Ranking 5 shapes of H₅⁴⁺

Shape I: Sites 1–5 are fixed in the xy plane at (0,1), (1,0), (1,1), (2,1) and (3,1), in units of 1.8.
Shape II: Sites 1–5 are fixed at (0,0,2), (1,1,1), (2,0,0), (3,1,1) and (4,2,2), in units of 1.8/√3.
Shape III: Sites 1–5 are fixed at (0,3,1), (1,0,0), (1,2,0), (2,1,1) and (3,2,2), in units of 1.8/√3.
Shape IV: Sites 1–5 are fixed at (0,0,1), (1,1,0), (2,2,1), (2,2,3) and (3,3,2), in units of 1.8/√3.
Shape V: Sites 1–5 are fixed at (0,0,0), (0,1,1), (0,2,0), (1,1,2) and (2,2,2), in units of 1.8/√2.
Each site holds a proton. An electron in ℝ³ has H = −½Δ − Σ Zᵢ/rᵢ in atomic units, Zᵢ being the 5 charges and rᵢ its distances to them. How do I, II, III, IV and V rank by the ground energy E, and by E + U with the nuclear repulsion U?

Bounds are rounded outwards (lower ones down, upper ones up). Differences and the percentage come from the printed bounds.

First, each one's point group, its repulsion, and the upper bound from an atomic orbital exp(−Zᵢrᵢ) on the best site:
I (Cs): U = 4/1.8 + 2/√6.48 + 2/3.6 + 1/√16.2 + 1/5.4 is in [3.99708, 3.99709]. Site 3 feels the potential 3/1.8 + 1/3.6 ≈ 1.94, and gives E ≤ −2.31.
II (C₁): U = 4/1.8 + 1/√4.32 + 1/√8.64 + 2/√11.88 + 1/3.6 + 1/√21.6 is in [4.11675, 4.11676]. Site 2 feels the potential 2/1.8 + 1/2.08 + 1/3.45 ≈ 1.88, and gives E ≤ −2.27.
III (C₁): U = 4/1.8 + 1/√4.32 + 2/√8.64 + 2/√11.88 + 1/3.6 is in [4.24179, 4.24180]. Site 4 feels the potential 3/1.8 + 1/2.94 ≈ 2.01, and gives E ≤ −2.37.
IV (Cs): U = 4/1.8 + 1/√4.32 + 1/√8.64 + 1/√11.88 + 2/3.6 + 1/√20.52 is in [4.10999, 4.11000]. Site 3 feels the potential 2/1.8 + 1/2.08 + 1/2.94 ≈ 1.93, and gives E ≤ −2.32.
V (C₁): U = 4/1.8 + 1/√6.48 + 3/√9.72 + 1/3.6 + 1/√19.44 is in [4.08189, 4.08190]. Site 2 feels the potential 3/1.8 + 1/3.12 ≈ 1.99, and gives E ≤ −2.35.

By Lieb's monotonicity theorem, E can't fall if none of the 10 distances shrinks. No matching of equal nuclei does that for any two of I, II, III, IV and V.

Write E = −k²/2. Relative to −½Δ + k²/2, each k/rᵢ has the eigenvalue 1/n on the nth shell of Sturmians (hydrogen orbitals with exponent k) about its site. Raising these to 1/(N+1) past shell N can only strengthen the attraction, and dropping them only weaken it, so finite matrices enclose E (Birman–Schwinger). The table has these enclosures, and how many of the 10 pairs they order.
N | I | II | III | IV | V | by E | by E+U | time
2 | [−3.03, −1.67] | [−3.05, −1.73] | [−3.07, −1.78] | [−3.04, −1.69] | [−3.03, −1.69] | 0 | 0 | 0.1 s
4 | [−2.56, −2.30] | [−2.61, −2.38] | [−2.66, −2.50] | [−2.56, −2.33] | [−2.58, −2.38] | 0 | 0 | 0.2 s
6 | [−2.513, −2.458] | [−2.564, −2.523] | [−2.632, −2.600] | [−2.516, −2.472] | [−2.542, −2.504] | 6 | 8 | 0.4 s
9 | [−2.502, −2.488] | [−2.555, −2.543] | [−2.6239, −2.6140] | [−2.507, −2.494] | [−2.533, −2.521] | 9 | 10 | 4.6 s

N = 9 leaves open I/IV in E. The ground state is invariant under its point group, and the same shells give a floor ρ under the second invariant level. So an invariant Gaussian trial function with variance σ² has Temple's E ≥ ⟨H⟩ − σ²/(ρ − ⟨H⟩).
I: 410 functions (16 s) give E ≤ ⟨H⟩ ≤ −2.496691 and σ² ≤ 5.43×10⁻⁵; with ρ = −2.07, E(I) ≥ −2.496691 − 5.43×10⁻⁵/0.426691 ≥ −2.49682.
IV: 410 functions (14 s) give E ≤ ⟨H⟩ ≤ −2.501650 and σ² ≤ 4.79×10⁻⁵; with ρ = −2.14, E(IV) ≥ −2.501650 − 4.79×10⁻⁵/0.36165 ≥ −2.50179.

With the best bounds above, the differences in E are II − III in [0.059, 0.081], V − II in [0.010, 0.034], IV − V in [0.019, 0.032] and I − IV in [0.00483, 0.00510]. So III < II < V < IV < I. The widest enclosure is 10% of the least difference between III and I, 0.11718. Despite a smaller U, V binds the electron better than IV. The single orbitals wrongly put I below II, IV below II and V below II. The differences in E + U are V − I in [0.048, 0.061], II − V in [0.000, 0.025], IV − II in [0.034, 0.047] and III − IV in [0.009, 0.020]. So I < V < II < IV < III. II beats IV although its nuclei repel more.